Testing the pair occupations of five fermion modes

Let pᵢ = ⟨nᵢ⟩ and pᵢⱼ = ⟨nᵢnⱼ⟩, in percent. Does any state, with any mixture of particle numbers, have these values?
  (a) p₁ = 45, p₂ = 40, p₃ = 15, p₄ = 20, p₅ = 40, p₁₂ = 10, p₁₃ = 0, p₁₄ = 10, p₁₅ = 10, p₂₃ = 0, p₂₄ = 0, p₂₅ = 20, p₃₄ = 0, p₃₅ = 0, p₄₅ = 0
  (b) p₁ = 84, p₂ = 72, p₃ = 36, p₄ = 62, p₅ = 34, p₁₂ = 56, p₁₃ = 20, p₁₄ = 62, p₁₅ = 18, p₂₃ = 36, p₂₄ = 34, p₂₅ = 34, p₃₄ = 20, p₃₅ = 24, p₄₅ = 8
  (c) p₁ = 55, p₂ = 60, p₃ = 70, p₄ = 80, p₅ = 75, p₁₂ = 40, p₁₃ = 45, p₁₄ = 55, p₁₅ = 45, p₂₃ = 40, p₂₄ = 40, p₂₅ = 45, p₃₄ = 60, p₃₅ = 45, p₄₅ = 55
  (d) p₁ = 70, p₂ = 35, p₃ = 55, p₄ = 50, p₅ = 85, p₁₂ = 30, p₁₃ = 35, p₁₄ = 45, p₁₅ = 55, p₂₃ = 30, p₂₄ = 10, p₂₅ = 25, p₃₄ = 30, p₃₅ = 40, p₄₅ = 45

(a) A two-body density matrix must obey the N-representability conditions D, G and Q. Their diagonal parts say that a pair's four outcomes have nonnegative probabilities, pᵢⱼ, pᵢ − pᵢⱼ, pⱼ − pᵢⱼ and 100 − pᵢ − pⱼ + pᵢⱼ:
modes | both | first only | second only | neither
1 2 | 10 | 35 | 30 | 25
1 3 | 0 | 45 | 15 | 40
1 4 | 10 | 35 | 10 | 45
1 5 | 10 | 35 | 30 | 25
2 3 | 0 | 40 | 15 | 45
2 4 | 0 | 40 | 20 | 40
2 5 | 20 | 20 | 20 | 40
3 4 | 0 | 15 | 20 | 65
3 5 | 0 | 15 | 40 | 45
4 5 | 0 | 20 | 40 | 40
For three modes, the unknown ⟨nᵢnⱼnₖ⟩ cancels between opposite outcomes. All three agree with probability 100 − pᵢ − pⱼ − pₖ + pᵢⱼ + pᵢₖ + pⱼₖ (the T1 condition), and i alone differs with pᵢ − pᵢⱼ − pᵢₖ + pⱼₖ (T2):
modes | agree | each alone differs
1 2 3 | 10 | 35, 30, 25
1 2 4 | 15 | 25, 40, 20
1 2 5 | 15 | 45, 20, 20
1 3 4 | 30 | 35, 25, 10
1 3 5 | 10 | 35, 25, 30
1 4 5 | 15 | 25, 20, 40
2 3 4 | 25 | 40, 15, 20
2 3 5 | 25 | 20, 35, 20
2 4 5 | 20 | 20, 40, 20
3 4 5 | 25 | 15, 20, 40

All pass. But X = n₁ + n₂ + 2n₃ + n₄ + n₅ − 1 is a whole number, so X(X − 1)/2 ≥ 0. As n² = n, its mean in percent would be
  100 − p₁ − p₂ − p₃ − p₄ − p₅ + p₁₂ + 2p₁₃ + p₁₄ + p₁₅ + 2p₂₃ + p₂₄ + p₂₅ + 2p₃₄ + 2p₃₅ + p₄₅ = 100 − 45 − 40 − 15 − 20 − 40 + 10 + 10 + 10 + 20 = −10,
so no state has these values.

(b) For pairs:
modes | both | first only | second only | neither
1 2 | 56 | 28 | 16 | 0
1 3 | 20 | 64 | 16 | 0
1 4 | 62 | 22 | 0 | 16
1 5 | 18 | 66 | 16 | 0
2 3 | 36 | 36 | 0 | 28
2 4 | 34 | 38 | 28 | 0
2 5 | 34 | 38 | 0 | 28
3 4 | 20 | 16 | 42 | 22
3 5 | 24 | 12 | 10 | 54
4 5 | 8 | 54 | 26 | 12
For triples:
modes | agree | each alone differs
1 2 3 | 20 | 44, 0, 36
1 2 4 | 34 | 0, 44, 22
1 2 5 | 18 | 44, 0, 38
1 3 4 | 20 | 22, 58, 0
1 3 5 | 8 | 70, 10, 12
1 4 5 | 8 | 12, 10, 70
2 3 4 | 20 | 22, 14, 44
2 3 5 | 52 | 26, 10, 12
2 4 5 | 8 | 12, 54, 26
3 4 5 | 20 | 0, 58, 22

All pass, and a mixture of occupations has these values: 16% 01101, 28% 10010, 12% 11000, 10% 11001, 14% 11010, 12% 11110, 8% 11111.

(c) For pairs:
modes | both | first only | second only | neither
1 2 | 40 | 15 | 20 | 25
1 3 | 45 | 10 | 25 | 20
1 4 | 55 | 0 | 25 | 20
1 5 | 45 | 10 | 30 | 15
2 3 | 40 | 20 | 30 | 10
2 4 | 40 | 20 | 40 | 0
2 5 | 45 | 15 | 30 | 10
3 4 | 60 | 10 | 20 | 10
3 5 | 45 | 25 | 30 | 0
4 5 | 55 | 25 | 20 | 0
For triples:
modes | agree | each alone differs
1 2 3 | 40 | 10, 25, 25
1 2 4 | 40 | 0, 35, 25
1 2 5 | 40 | 15, 20, 25
1 3 4 | 55 | 15, 20, 10
1 3 5 | 35 | 10, 25, 30
1 4 5 | 45 | 10, 15, 30
2 3 4 | 30 | 40, 10, 20
2 3 5 | 25 | 20, 30, 25
2 4 5 | 25 | 30, 30, 15
3 4 5 | 35 | 20, 10, 35

All pass. But X = −n₁ + n₂ + n₃ + n₄ + n₅ − 2 is a whole number, so X(X − 1)/2 ≥ 0. Its mean in percent would be
  300 + 3p₁ − 2p₂ − 2p₃ − 2p₄ − 2p₅ − p₁₂ − p₁₃ − p₁₄ − p₁₅ + p₂₃ + p₂₄ + p₂₅ + p₃₄ + p₃₅ + p₄₅ = 300 + 165 − 120 − 140 − 160 − 150 − 40 − 45 − 55 − 45 + 40 + 40 + 45 + 60 + 45 + 55 = −5,
so no state has these values.

(d) For pairs:
modes | both | first only | second only | neither
1 2 | 30 | 40 | 5 | 25
1 3 | 35 | 35 | 20 | 10
1 4 | 45 | 25 | 5 | 25
1 5 | 55 | 15 | 30 | 0
2 3 | 30 | 5 | 25 | 40
2 4 | 10 | 25 | 40 | 25
2 5 | 25 | 10 | 60 | 5
3 4 | 30 | 25 | 20 | 25
3 5 | 40 | 15 | 45 | 0
4 5 | 45 | 5 | 40 | 10
For triples:
modes | agree | each alone differs
1 2 3 | 35 | 35, 10, 20
1 2 4 | 30 | 5, 40, 25
1 2 5 | 20 | 10, 35, 35
1 3 4 | 35 | 20, 35, 10
1 3 5 | 20 | 20, 35, 25
1 4 5 | 40 | 15, 15, 30
2 3 4 | 30 | 25, 5, 40
2 3 5 | 20 | 20, 10, 50
2 4 5 | 10 | 45, 20, 25
3 4 5 | 25 | 30, 15, 30

All pass. But X = n₁ − n₂ + n₃ − n₄ + n₅ − 1 is a whole number, so X(X − 1)/2 ≥ 0. Its mean in percent would be
  100 − p₁ + 2p₂ − p₃ + 2p₄ − p₅ − p₁₂ + p₁₃ − p₁₄ + p₁₅ − p₂₃ + p₂₄ − p₂₅ − p₃₄ + p₃₅ − p₄₅ = 100 − 70 + 70 − 55 + 100 − 85 − 30 + 35 − 45 + 55 − 30 + 10 − 25 − 30 + 40 − 45 = −5,
so no state has these values.